Choosing operators to bound an ionization energy: one Si=C bond of the molecule NC=[SiH2] with its C–Si bond stretched to 2.10 Å

The molecule CH₅NSi (SMILES NC=[SiH2]), with its C–Si bond stretched from 1.76 to 2.10 Å. We keep 4 electrons in 4 atom-centred combinations of RHF/cc-pVDZ orbitals, and freeze the other 28. They are 1 = sp(C→Si), 2 = sp(Si→C), 3 = p(C), 4 = p(Si).

Let a_p and b_p remove an up and a down electron from orbital p, and E_pq = a_p†a_q + b_p†b_q. Then H = Σ h_pq E_pq + ½ Σ (pq|rs) (E_pq E_rs − δ_qr E_ps) is defined by these rounded integrals, with h_pq = h_qp and (pq|rs) = (qp|rs) = (rs|pq). Any others are set to zero. That can drop small repulsion integrals, apart from their mean field, which we add to h. With that and the rounding, this H is only a model of the active space. Energies are in millihartree.
h11 = −1713, h22 = −1297, h33 = −1368, h44 = −1077, h12 = −304, h13 = 2, h14 = −1, h23 = −2, h24 = 1, h34 = −72
(11|11) = 736, (11|22) = 367, (11|33) = 554, (11|44) = 266, (22|22) = 452, (22|33) = 289, (22|44) = 346, (33|33) = 565, (33|44) = 230, (44|44) = 345
(12|12) = 14, (13|13) = 65, (14|14) = 2, (23|23) = 5, (24|24) = 38, (34|34) = 5
(11|12) = 14, (11|34) = −7, (22|12) = 25, (22|24) = −2, (22|34) = 5, (33|12) = 5, (33|34) = −13, (44|12) = 6
(12|34) = 5, (13|14) = 2, (13|23) = 7, (13|24) = 14, (14|23) = 2, (14|24) = 3, (23|24) = 8

Let E₁ be the lowest energy of this finite-basis H for 4 electrons with total spin 0 (sector 1), and E₂ that for 3 electrons with total spin 1/2 (sector 2), in the same orbitals. To bound E₂ − E₁ we need both energies from both sides. ⟨H⟩ is linear in the moments γ_pq = ⟨E_pq⟩ and Γ(pq|rs) = ⟨E_pq E_rs⟩ − δ_qr γ_ps, the spin-free one- and two-electron reduced density matrices (RDMs). As H is real, we can take the state to be real, with γ_pq = γ_qp and Γ(pq|rs) = Γ(rs|pq) = Γ(qp|sr). Minimizing ⟨H⟩ over all values of the moments that meet a chosen set of necessary conditions is a semidefinite program, and gives a lower bound (the variational 2-RDM method, or bootstrap).

Our operators are the excitations E_pq, the triplet excitations M_pq = √6 b_p†a_q, the singlet pairs S_pq = b_q a_p + b_p a_q, the triplet pairs T_pq = √6 a_q a_p, the hole pairs S† and T†, and c_p = √2 a_p and c†. The square roots only clear fractions. Averaging a state over all directions of its spin leaves γ and Γ unchanged, so we always do so, for trial states too. Then γ and Γ determine the averages of our operators' products. Normal ordering gives
⟨E_pq†E_rs⟩ = δ_pr γ_qs + Γ(qp|rs)
⟨S_pq†S_rs⟩ = Γ(pr|qs) + Γ(ps|qr)
⟨T_pq†T_rs⟩ = Γ(pr|qs) − Γ(ps|qr)

The N-representability conditions that we impose are:
- Sum rules, two for the number of electrons and one for the total spin: in sector 1, Σ γ_pp = 4, Σ_r Γ(pq|rr) = 3γ_pq and Σ_r Γ(pr|rq) = 0, and in sector 2, Σ γ_pp = 3, Σ_r Γ(pq|rr) = 2γ_pq and Σ Γ(pq|qp) = 0.
- Box bounds: 0 ≤ γ_pp ≤ 2, 0 ≤ Γ(pp|qq) ≤ 4, and any other γ is within ±1 and Γ within ±2.
- ⟨A†A⟩ ≥ 0 for each single operator A above.
- The square O†O has ⟨O†O⟩ ≥ 0 for every real combination O of the operators in a chosen basis, so that their moment matrix ⟨A†B⟩ is positive semidefinite. It has a block for each type of operator, and the constant 1 counts as type E. Complete blocks give the P (S, T), Q (S†, T†) and G (E, M) conditions.

This H is small enough to diagonalize, so we do that first. To make a trial state for each sector, we take the main kets of its exact lowest state, and optimize and round their amplitudes. Each trial state, which we don't normalize, gives an upper bound. In its kets, pq creates the singlet pair a_p†b_q† + a_q†b_p†, pp creates a_p†b_p†, and a lone p creates a_p†.
ψ₁ = 50|12 34⟩ + 47|11 34⟩ + 46|11 44⟩ + 32|12 44⟩ + 32|22 34⟩ + 24|12 33⟩ + 22|22 33⟩ + 18|11 33⟩ + 15|22 44⟩ + 6|13 24⟩ − 4|11 22⟩ − 3|33 44⟩
Its energy is U₁ ≈ −4010.117, and its correlation energy, counted from the determinant of its most occupied natural orbitals, is 56. The orbitals hold 1.19, 0.81, 0.89 and 1.11 electrons.

ψ₂ = 50|11 4⟩ + 44|12 3⟩ + 40|11 3⟩ + 37|12 4⟩ + 31|22 3⟩ + 18|22 4⟩ + 3|13 2⟩ − 3|33 4⟩
Its energy is U₂ ≈ −3728.646, and its correlation energy, counted from the determinant of its most occupied natural orbitals, is 23. The orbitals hold 1.24, 0.76, 0.53 and 0.47 electrons. We also solve each sector with complete blocks beforehand, and use those bounds and the exact energies to decide when to stop.

Each sector's gap is its U minus its lower bound, a gain is a rise of that bound, and the window on E₂ − E₁ is the sum of the two gaps. We use one basis for both sectors. We start with the operators that act only within orbitals {1, 2} or {3, 4}:
Complete blocks: c, c†
Block E: 1, E11, E12, E21, E22, E33, E34, E43, E44
Block M: M11, M12, M21, M22, M33, M34, M43, M44
Block S: all but S13, S14, S23 and S24
Block S†: all but S13†, S14†, S23† and S24†
Block T: T12, T34
Block T†: T12†, T34†
The bounds are then −4032.07 and −3747.75.

At each step we look for single operators or groups of up to three that would rule out either sector's minimizer, and shortlist them by cheap estimates that use the trial states. We try each candidate by solving both sectors again, and keep the one that narrows the window most per operator. Those that we show or work through are picked afterwards: the winner, the best for each sector alone, and a sample that favours the better ones. We give each with the lowest eigenvalue that its block would have at each sector's minimizer. It can gain only where that is negative. Choices are made before rounding, and ties or very near ties are broken arbitrarily. Gains, losses and computed bounds follow from the rounded gaps, so a very small gain or loss shows as zero. Moments, matrix entries, weights and other diagnostics are each rounded from unrounded values, so they can disagree in the last digits, or show as zero when small. Numbers are computed in floating point unless they are called proved. Proved bounds are rounded outwards, and their differences come from the printed numbers. By the minimizer we mean the optimal moments, taken near their analytic centre if they aren't unique.

The dual solution is a certificate: it writes ⟨H⟩ as the bound plus nonnegative terms, such as weighted squares. A term's slack is its value in ψ, so the slacks add up to the gap and show where the bound, or ψ, falls short. In a tight certificate, an operator's square can therefore have a large weight only if the operator nearly annihilates ψ. A certificate's split into squares isn't unique, so squares that we quote in different places can come from different splits.

Step 1. The gaps are 21.95 and 19.10. We try 24 candidates, and show 8.
Sector 2. Slack in each block or other part of the certificate, leaving out any that rounds to zero: box bounds 8.0, single operators 0.2, E 1.7, M 7.3, S 0.7, S† 0.5, T 0.2, c 0.5.
Sector 2. Terms with most slack, taking at most one from each block: 4.0(2 − Γ(22|24)) has 8.0; the square of M12 + 0.85 M21 + 0.35 M11 − 0.25 M43 + … with weight 15 has 4.8.
Sector 2. The off-diagonal moments that lower the minimizer's energy most, relative to ψ₂, are Γ(22|24) = 2 (0.00 in ψ₂; coefficient −4 in ⟨H⟩, counting every term with this moment), Γ(13|31) = −0.41 (−0.32 in ψ₂; coefficient 65 in ⟨H⟩), Γ(13|13) = −0.07 (−0.03 in ψ₂; coefficient 65 in ⟨H⟩) and Γ(13|32) = −0.35 (−0.25 in ψ₂; coefficient 14 in ⟨H⟩).
The minimizer in sector 1 has Γ(22|24) = 2 (0.00 in ψ₁; coefficient −4 in ⟨H⟩), Γ(22|22) = 0.25, Γ(22|44) = 0.80 and Γ(24|42) = −0.66. For O = S22 − S24,
⟨O†O⟩ = 2Γ(22|22) + [Γ(22|44) + Γ(24|42)] − 4Γ(22|24) = 0.50 + 0.14 − 8.00 = −7.36, against 0.85 in ψ₁.
add | eigenvalue in sector 1 | in sector 2 | gain in sector 1 | in sector 2
E24 | −2.0 | −2.1 | 6.45 | 6.75
M23 | −0.64 | −0.66 | 0.00 | 0.00
S24 | −4.0 | −4.0 | 7.47 | 7.64
S14† | −0.67 | −0.31 | 0.00 | 0.00
S24† | −3.5 | −3.0 | 5.78 | 4.80
T14 | −0.18 | −0.29 | 0.00 | 0.00
T13†, T14† | −0.45 | −0.44 | 0.00 | 0.00
T13†, T14†, T23† | −0.49 | −0.62 | 0.40 | 0.00
We keep S24, which takes a singlet pair from sp(Si→C) and p(Si).

Step 2. The gaps are 14.48 and 11.46. We try 28 candidates, and show 11.
Sector 1. Slack by part: single operators 0.7, E 2.2, M 6.8, S 1.8, S† 1.7, T 0.3, T† 0.3, c 0.7.
Sector 1. Terms with most slack: the square of M44 + 0.84 M11 + 0.72 M33 − 0.53 M12 + … with weight 95 has 5.0; the square of E22 + 0.94 E44 + 0.42 E12 − 1.78 + … with weight 193 has 1.4; the square of S33† + 0.99 S11† + 0.89 S12† + 0.73 S34† + … with weight 8.5 has 1.3.
Sector 2. Slack by part: single operators 0.2, E 1.7, M 7.2, S 1.2, S† 0.5, T 0.2, c 0.5.
The minimizer in sector 1 has γ24 = 0.25 (0.00 in ψ₁; coefficient 2 in ⟨H⟩), Γ(14|22) = 0.24 (0.00 in ψ₁; coefficient 0 in ⟨H⟩), Γ(24|42) = −0.66 (−0.49 in ψ₁; coefficient 38 in ⟨H⟩), γ22 = 0.82, γ44 = 1.10, Γ(14|41) = −0.44, Γ(14|42) = −0.56, Γ(22|22) = 0.25 and Γ(22|24) = 0.13. For O = E24 + 0.8 E14 − 0.5 E22,
⟨O†O⟩ = [γ44 + Γ(24|42)] + 0.64[γ44 + Γ(14|41)] + 0.25[γ22 + Γ(22|22)] + 1.6Γ(14|42) − [γ24 + Γ(22|24)] − 0.8Γ(14|22) = 0.44 + 0.42 + 0.27 − 0.90 − 0.38 − 0.19 = −0.34, against 0.36 in ψ₁.
add | eigenvalue 1 | eigenvalue 2 | gain 1 | gain 2
E13, E23, E31 | −0.45 | −0.40 | 1.22 | 4.10
E14, E24 | −0.40 | −0.23 | 0.77 | 3.19
E24 | −0.22 | −0.039 | 0.00 | 0.00
E41 | −0.10 | −0.066 | 0.00 | 0.00
M14 | −0.29 | −0.29 | 0.00 | 0.00
M24 | −0.15 | −0.21 | 0.00 | 0.00
S14 | −0.22 | −0.13 | 2.87 | 0.00
S13†, S14†, S24† | −0.76 | −0.42 | 2.96 | 3.00
T14 | −0.18 | −0.033 | 0.00 | 0.00
T14† | −0.28 | −0.045 | 0.00 | 0.00
T23† | −0.18 | −0.18 | 0.00 | 0.00
We keep S14, which takes a singlet pair from sp(C→Si) and p(Si). The operator S14 − 1.2 S24 takes an electron from the antibonding combination of sp(C→Si) and sp(Si→C), φ1 − 1.2φ2 (where φ_p is orbital p), which holds only 0.03 electrons. So its square averages to only 0.052 in ψ₁, against 0.78 for S14 alone. The new certificate in sector 1 has S14 in the square of S24 − 0.53 S14, with weight 70.

Step 3. The gaps are 11.61 and 11.46. We try 26 candidates, and show 8.
Sector 2. Terms with most slack: the square of M12 + 0.96 M21 + 0.45 M11 − 0.26 M43 + … with weight 13 has 4.9; the square of E11 + 0.69 E33 − 0.43 E12 − 1.48 + … with weight 268 has 1.3.
Sector 2. Off the diagonal, the energy is lowered most by Γ(13|31) = −0.41 (−0.32 in ψ₂; coefficient 65 in ⟨H⟩), Γ(13|13) = −0.07 (−0.03 in ψ₂; coefficient 65 in ⟨H⟩), Γ(13|32) = −0.35 (−0.25 in ψ₂; coefficient 14 in ⟨H⟩) and Γ(24|42) = −0.176 (−0.144 in ψ₂; coefficient 38 in ⟨H⟩).
The minimizer in sector 1 has Γ(14|33) = −0.50 (0.00 in ψ₁; coefficient 0 in ⟨H⟩) and Γ(12|41) = 0.30 (0.00 in ψ₁; coefficient 0 in ⟨H⟩). For A = E14, B = E33 and C = E12,
⟨A†A⟩ = γ44 + Γ(14|41) = 0.57
⟨A†B⟩ = Γ(14|33) = −0.50, ⟨B†B⟩ = γ33 + Γ(33|33) = 1.06
⟨A†C⟩ = γ24 + Γ(12|41) = 0.54, ⟨B†C⟩ = Γ(12|33) = 0.84, ⟨C†C⟩ = γ22 + Γ(12|21) = 1.38
So O = A + 0.9B − 0.8C has ⟨O†O⟩ = −0.66, against 1.0 in ψ₁.
add | eigenvalue 1 | eigenvalue 2 | gain 1 | gain 2
E14 | −0.64 | −0.32 | 0.26 | 0.02
M14, M24, M41 | −3.7 | −1.3 | 0.59 | 0.39
M14, M24, M42 | −3.4 | −1.3 | 0.73 | 0.49
M42 | −1.6 | −0.31 | 0.18 | 0.00
S13 | −0.87 | −0.50 | 0.11 | 1.83
S23 | −0.50 | −0.17 | 0.30 | 1.07
S14†, S24† | −1.4 | −0.73 | 3.50 | 1.79
T13, T24 | −0.016 | −0.30 | 0.05 | 0.00
We keep S14† and S24†. The operator S14† + 0.8 S24† puts an electron into the bonding combination of sp(C→Si) and sp(Si→C), φ1 + 0.8φ2, which already holds 1.97 electrons. So its square averages to only 0.040 in ψ₁, against 0.48 for S14† alone. The new certificate in sector 1 has S14† in the square of S24† + 0.87 S14† + …, with weight 60, and its cross terms with S14† supply −104 of the coefficient −608 of γ12 in ⟨H⟩.

Step 4. The gaps are 8.11 and 9.67. We try 27 candidates, and show 9.
Sector 1. Off the diagonal, the energy is lowered most by Γ(13|42) = −0.52 (−0.43 in ψ₁; coefficient 28 in ⟨H⟩), Γ(13|13) = −0.052 (−0.021 in ψ₁; coefficient 65 in ⟨H⟩) and Γ(24|24) = −0.051 (−0.023 in ψ₁; coefficient 38 in ⟨H⟩).
The minimizer in sector 2 has Γ(13|31) = −0.44 (−0.32 in ψ₂; coefficient 65 in ⟨H⟩), Γ(13|32) = −0.33 (−0.25 in ψ₂; coefficient 14 in ⟨H⟩), γ33 = 0.575, γ34 = 0.47, γ44 = 0.43, Γ(13|42) = −0.26, Γ(23|32) = −0.14, Γ(23|42) = −0.16 and Γ(24|42) = −0.18. For O = E13 + 0.4 E23 + 0.4 E24,
⟨O†O⟩ = [γ33 + Γ(13|31)] + 0.16[γ33 + Γ(23|32)] + 0.16[γ44 + Γ(24|42)] + 0.8Γ(13|32) + 0.8Γ(13|42) + 0.32[γ34 + Γ(23|42)] = 0.135 + 0.070 + 0.040 − 0.264 − 0.208 + 0.099 = −0.128, against 0.003 in ψ₂.
add | eigenvalue 1 | eigenvalue 2 | gain 1 | gain 2
E13, E23, E24 | −0.16 | −0.22 | 0.77 | 3.44
E13, E24 | −0.16 | −0.20 | 0.48 | 2.90
E14 | −0.00052 | −0.051 | 0.00 | 0.00
E23 | −0.0026 | −0.051 | 0.00 | 0.00
M42 | −0.0062 | −0.0042 | 0.00 | 0.00
S13 | −0.12 | −0.17 | 0.07 | 2.83
S13†, S23† | −0.12 | −0.21 | 0.04 | 4.15
S23† | −0.025 | −0.00028 | 0.00 | 0.00
T13†, T14†, T23† | −0.25 | −0.28 | 0.21 | 0.00
We keep S13, which takes a singlet pair from sp(C→Si) and p(C). The operator S13 − 1.1 S14 takes an electron from the antibonding combination of p(C) and p(Si), φ3 − 1.1φ4, which holds only 0.015 electrons. So its square averages to only 0.020 in ψ₂, against 0.26 for S13 alone. The new certificate in sector 2 has S13 in the square of S14 − 0.99 S13 − 0.5 S24, with weight 41.

Step 5. The gaps are 8.04 and 6.84. We try 26 candidates, and show 9.
Sector 1. Slack by part: E 2.8, M 1.3, S 1.7, S† 1.4, T 0.2, T† 0.2, c 0.4.
Sector 1. Terms with most slack: the square of E44 + 0.53 E22 − 0.52 E11 − 0.96 + … with weight 168 has 1.7; the square of S24 − 0.65 S14 + 0.06 S13 + 0.03 S12 + … with weight 87 has 1.0; the square of M33 − 0.97 M11 + 0.84 M43 − 0.71 M21 + … with weight 8.3 has 0.9.
Sector 2. Slack by part: single operators 0.2, E 1.3, M 2.0, S 1.3, S† 1.6, T 0.1, c 0.3.
The minimizer in sector 2 has Γ(13|31) = −0.40 (−0.32 in ψ₂; coefficient 65 in ⟨H⟩), Γ(13|42) = −0.293 (−0.259 in ψ₂; coefficient 28 in ⟨H⟩), γ33 = 0.56, γ44 = 0.44 and Γ(24|42) = −0.14. For O = E13 + 0.8 E24,
⟨O†O⟩ = [γ33 + Γ(13|31)] + 0.64[γ44 + Γ(24|42)] + 1.6Γ(13|42) = 0.160 + 0.192 − 0.469 = −0.117, against 0.003 in ψ₂.
add | eigenvalue 1 | eigenvalue 2 | gain 1 | gain 2
E13 | −0.061 | −0.093 | 0.00 | 0.00
E13, E23, E24 | −0.19 | −0.19 | 1.97 | 2.06
E13, E24 | −0.18 | −0.17 | 1.54 | 1.82
M13 | −0.087 | −0.12 | 0.00 | 0.00
M14 | −0.021 | −0.11 | 0.00 | 0.00
M41 | −0.019 | −0.0065 | 0.00 | 0.00
S13†, S23† | −0.26 | −0.21 | 0.41 | 2.41
T14 | −0.013 | −0.022 | 0.00 | 0.00
T23† | −0.013 | −0.0075 | 0.00 | 0.00
We keep E13 and E24. To see why E13 and E24 go together, note that E13|12 3⟩ = −E24|11 4⟩ and E13|13 2⟩ = 2 E24|11 4⟩. In ψ₂, |12 3⟩, |13 2⟩ and |11 4⟩ have amplitudes 44, 3 and 50, so they cancel in E13 + 0.76 E24. Its square averages to 0.0027 in ψ₂, against 0.21 for E13 alone. The new certificate in sector 2 has E24 in the square of E13 + 0.76 E24 − 0.03 E21 + 0.17 + …, with weight 28, and its cross terms with E24 supply −1.2 of the coefficient −2 of γ14 in ⟨H⟩.

Step 6. The gaps are 6.50 and 5.02. We try 25 candidates, and show 8.
The minimizer in sector 2 has Γ(14|22) = −0.10 (0.00 in ψ₂; coefficient 0 in ⟨H⟩) and Γ(14|42) = −0.25 (−0.21 in ψ₂; coefficient 6 in ⟨H⟩). For A = E14, B = E24, C = E22 and D = E21,
⟨A†A⟩ = γ44 + Γ(14|41) = 0.161
⟨A†B⟩ = Γ(14|42) = −0.252, ⟨B†B⟩ = γ44 + Γ(24|42) = 0.30
⟨A†C⟩ = Γ(14|22) = −0.101, ⟨B†C⟩ = γ24 + Γ(22|24) = 0.06, ⟨C†C⟩ = γ22 + Γ(22|22) = 0.99
⟨A†D⟩ = Γ(12|14) = −0.01, ⟨B†D⟩ = γ14 + Γ(12|24) = 0.06, ⟨C†D⟩ = γ12 + Γ(12|22) = 1.27, ⟨D†D⟩ = γ11 + Γ(12|21) = 1.78
So O = A + 0.7B + 0.5C − 0.3D has ⟨O†O⟩ = −0.10, against 0.028 in ψ₂.
add | eigenvalue 1 | eigenvalue 2 | gain 1 | gain 2
E14 | −0.024 | −0.091 | 0.54 | 0.98
E23 | −0.091 | −0.082 | 0.43 | 0.24
M13 | −0.064 | −0.039 | 0.26 | 0.24
M31 | −0.019 | −0.0056 | 0.08 | 0.01
M41 | −0.0093 | −0.0023 | 0.06 | 0.03
T14 | −0.0071 | −0.014 | 0.11 | 0.11
T13† | −0.0071 | 0.0077 | 0.07 | 0.00
T14†, T24† | −0.084 | −0.0044 | 0.17 | 0.01
We keep E14, which moves an electron from p(Si) to sp(C→Si). The operator E14 + 0.8 E24 puts an electron into the bonding combination of sp(C→Si) and sp(Si→C), φ1 + 0.8φ2, which already holds 1.97 electrons. So its square averages to only 0.013 in ψ₂, against 0.14 for E14 alone. The new certificate in sector 2 has E14 in the square of E24 + 0.85 E14 + 0.54 E13 + 0.04 E11 − 0.06 + …, with weight 25, and its cross terms with E14 supply −0.56 of the coefficient −2 of γ14 in ⟨H⟩.

Step 7. The gaps are 5.96 and 4.04. We try 26 candidates, and show 9.
Sector 1. Slack by part: E 1.8, M 0.8, S 1.8, S† 0.9, T 0.2, T† 0.1, c 0.4.
Sector 1. Terms with most slack: the square of E44 − 0.61 E11 + 0.39 E12 − 0.73 + … with weight 168 has 1.3; the square of S24 − 0.81 S14 + 0.29 S13 + … with weight 80 has 1.0; the square of M11 − 0.6 M12 + 0.6 M21 − 0.33 M33 + … with weight 20 has 0.6.
Sector 1. Off the diagonal, the energy is lowered most by Γ(13|13) = −0.047 (−0.021 in ψ₁; coefficient 65 in ⟨H⟩), Γ(13|31) = −0.580 (−0.563 in ψ₁; coefficient 65 in ⟨H⟩), Γ(24|24) = −0.045 (−0.023 in ψ₁; coefficient 38 in ⟨H⟩) and Γ(12|34) = 0.64 (0.70 in ψ₁; coefficient 10 in ⟨H⟩).
The minimizer in sector 1 has γ23 = 0.08 (0.00 in ψ₁; coefficient −4 in ⟨H⟩) and Γ(22|23) = 0.07 (0.00 in ψ₁; coefficient 0 in ⟨H⟩). For A = E13, B = E22, C = E23 and D = E21,
⟨A†A⟩ = γ33 + Γ(13|31) = 0.31
⟨A†B⟩ = Γ(13|22) = −0.049, ⟨B†B⟩ = γ22 + Γ(22|22) = 1.05
⟨A†C⟩ = Γ(13|32) = −0.411, ⟨B†C⟩ = γ23 + Γ(22|23) = 0.15, ⟨C†C⟩ = γ33 + Γ(23|32) = 0.58
⟨A†D⟩ = Γ(12|13) = −0.06, ⟨B†D⟩ = γ12 + Γ(12|22) = 1.30, ⟨C†D⟩ = γ13 + Γ(12|23) = −0.09, ⟨D†D⟩ = γ11 + Γ(12|21) = 1.76
So O = A − 0.9B + 0.9C + 0.7D has ⟨O†O⟩ = −0.24, against 0.093 in ψ₁.
add | eigenvalue 1 | eigenvalue 2 | gain 1 | gain 2
E23 | −0.10 | −0.050 | 1.99 | 0.49
E41 | −0.00070 | −0.00029 | 0.03 | 0.02
M13 | −0.062 | −0.013 | 0.33 | 0.09
M13, M23 | −0.29 | −0.11 | 0.45 | 0.15
M14 | −0.0010 | −0.0072 | 0.01 | 0.04
T13 | −0.015 | −0.032 | 0.12 | 0.24
T13, T14 | −0.061 | −0.071 | 0.36 | 0.25
T24 | −0.0061 | −0.0088 | 0.08 | 0.08
T13† | −0.0061 | 0.010 | 0.08 | 0.00
We keep E23, which moves an electron from p(C) to sp(Si→C). The operator E23 + 1.2 E13 puts an electron into the bonding combination of sp(Si→C) and sp(C→Si), φ2 + 1.2φ1, which already holds 1.97 electrons. So its square averages to only 0.042 in ψ₁, against 0.57 for E23 alone. The new certificate in sector 1 has E23 in the square of E13 − 0.92 E14 + 0.86 E23 − 0.81 E24 + …, with weight 32, and its cross terms with E23 supply −44 of the coefficient −144 of γ34 in ⟨H⟩.

Step 8. The gaps are 3.97 and 3.55. We try 26 candidates, and show 8.
The minimizer in sector 2 has Γ(13|31) = −0.3635 (−0.32 in ψ₂; coefficient 65 in ⟨H⟩), γ11 = 1.23, γ33 = 0.5398, Γ(13|13) = −0.057, Γ(13|23) = −0.048, Γ(13|32) = −0.2483 and Γ(23|32) = −0.180. For O = E13 + 0.7 E23 + 0.1 E31,
⟨O†O⟩ = [γ33 + Γ(13|31)] + 0.49[γ33 + Γ(23|32)] + 0.01[γ11 + Γ(13|31)] + 1.4Γ(13|32) + 0.2Γ(13|13) + 0.14Γ(13|23) = 0.1763 + 0.1763 + 0.0087 − 0.3476 − 0.0114 − 0.0067 = −0.0044, against 0.013 in ψ₂.
add | eigenvalue 1 | eigenvalue 2 | gain 1 | gain 2
E31 | −0.0044 | −0.0078 | 0.25 | 0.20
E32 | −0.0021 | −0.0067 | 0.12 | 0.16
E32, E41, E42 | −0.024 | −0.0068 | 0.95 | 0.21
E42 | −0.0055 | −0.0012 | 0.28 | 0.02
M13 | −0.0022 | −0.0071 | 0.01 | 0.11
M41 | −0.000068 | −0.00030 | 0.00 | 0.01
S23 | −0.021 | −0.014 | 0.13 | 0.31
T23 | −0.00074 | −0.010 | 0.01 | 0.10
We keep E31, which moves an electron from sp(C→Si) to p(C).

Step 9. The gaps are 3.72 and 3.35. We try 26 candidates, and show 8.
The minimizer in sector 2 has Γ(12|23) = 0.05 (0.00 in ψ₂; coefficient 0 in ⟨H⟩) and Γ(13|22) = −0.031 (0.000 in ψ₂; coefficient 0 in ⟨H⟩). For A = T12 and B = T23,
⟨A†A⟩ = Γ(11|22) − Γ(12|21) = 0
⟨A†B⟩ = Γ(12|23) − Γ(13|22) = 0.077, ⟨B†B⟩ = Γ(22|33) − Γ(23|32) = 0.67
So O = A − 0.1B has ⟨O†O⟩ = −0.0087, against 0.0090 in ψ₂.
add | eigenvalue 1 | eigenvalue 2 | gain 1 | gain 2
E32, E41 | −0.025 | −0.0065 | 0.90 | 0.15
E32, E41, E42 | −0.030 | −0.0075 | 1.30 | 0.24
E41, E42 | −0.014 | −0.0015 | 0.53 | 0.06
M24 | −0.00017 | −0.0024 | 0.00 | 0.06
M41 | −0.000044 | −0.00023 | 0.00 | 0.01
S23 | −0.025 | −0.016 | 0.16 | 0.41
T13, T14 | −0.00075 | −0.015 | 0.01 | 0.11
T23 | −0.00067 | −0.0088 | 0.01 | 0.09
We keep S23, which takes a singlet pair from sp(Si→C) and p(C). Note that S13|11 3⟩ = S23|12 3⟩. These kets have amplitudes 40 and 44 in ψ₂, so they cancel in S13 − 0.91 S23. Its square averages to 0.0088 in ψ₂, against 0.26 for S13 alone. The new certificate in sector 2 has S23 in the square of S23 − 0.56 S13 − 0.36 S24 − 0.25 S14 + …, with weight 40.

Step 10. The gaps are 3.56 and 2.935. We try 25 candidates, and show 7.
The minimizer in sector 1 has Γ(14|42) = −0.524 (−0.533 in ψ₁; coefficient 6 in ⟨H⟩) and Γ(14|32) = −0.353 (−0.378 in ψ₁; coefficient 4 in ⟨H⟩). For A = E42, B = E41, C = E32 and D = E13,
⟨A†A⟩ = γ22 + Γ(24|42) = 0.3311
⟨A†B⟩ = γ12 + Γ(14|42) = 0.4197, ⟨B†B⟩ = γ11 + Γ(14|41) = 0.565
⟨A†C⟩ = Γ(23|42) = −0.347, ⟨B†C⟩ = Γ(14|32) = −0.353, ⟨C†C⟩ = γ22 + Γ(23|32) = 0.48
⟨A†D⟩ = Γ(13|24) = 0.041, ⟨B†D⟩ = Γ(13|14) = −0.006, ⟨C†D⟩ = Γ(13|23) = 0.01, ⟨D†D⟩ = γ33 + Γ(13|31) = 0.33
So O = A − 0.5B + 0.3C − 0.1D has ⟨O†O⟩ = −0.013, against 0.0030 in ψ₁.
add | eigenvalue 1 | eigenvalue 2 | gain 1 | gain 2
E32, E41, E42 | −0.022 | −0.0029 | 1.34 | 0.147
E41 | −0.0015 | −0.00022 | 0.08 | 0.016
E41, E42 | −0.012 | −0.00090 | 0.55 | 0.045
E42 | −0.0042 | −0.00011 | 0.14 | 0.007
T13, T14, T24 | −0.0013 | −0.017 | 0.01 | 0.502
T14† | −0.00092 | 0.010 | 0.01 | 0.000
T23† | −0.00036 | 0.010 | 0.01 | 0.000
We keep E32, E41 and E42. Note that E41|11 34⟩ = −E31|11 44⟩. These kets have amplitudes 47 and 46 in ψ₁, so they cancel in E41 + E31. Its square averages to 0.15 in ψ₁, against 0.57 for E41 alone. The new certificate in sector 1 has E41 in the square of E31 − 0.9 E24 − 0.89 E32 + 0.78 E41 + …, with weight 21.

With 14 operators added, the gaps are 2.217 and 2.788. We stop here, because little is left to gain in this way. Complete blocks would leave 2.199 and 2.175.

The sum-of-squares certificate for the conditions that we chose, rounded to rational numbers and verified in exact arithmetic, proves E₁ ≥ −4012.335. These are some of its main squares:
weight | operator | slack
214 | E22 + 0.79 E44 + 0.47 E12 − 1.67 + … | 0.72
77 | E11 − 0.53 E12 + 0.36 E21 − 1.17 + … | 0.18
31 | S12† + 0.81 S11† + 0.48 S22† + 0.29 S33† + … | 0.05
13 | M43 + 0.9 M11 + 0.75 M33 + 0.61 M21 + … | 0.09

The sum-of-squares certificate for the conditions that we chose, rounded to rational numbers and verified in exact arithmetic, proves E₂ ≥ −3731.435. These are some of its main squares:
weight | operator | slack
367 | E11 + 0.54 E33 − 0.4 E12 − 1.47 + … | 0.49
56 | S12 − 0.76 S22 − 0.48 S11 + 0.05 S24 + … | 0.02
42 | M11 + 0.76 M22 + 0.34 M44 − 0.31 M43 + … | 0.72
27 | S12† + 0.77 S11† + 0.48 S22† + 0.28 S34† + … | 0.21

With the trial states, we have proved −4012.335 ≤ E₁ ≤ −4010.117 and −3731.435 ≤ E₂ ≤ −3728.646, and so 278.682 ≤ E₂ − E₁ ≤ 283.689. In particular, sector 1 is the lower. This holds for this rounded H, and is not a bound for the real molecule. Our earlier diagonalization gave E₂ − E₁ ≈ 281.214.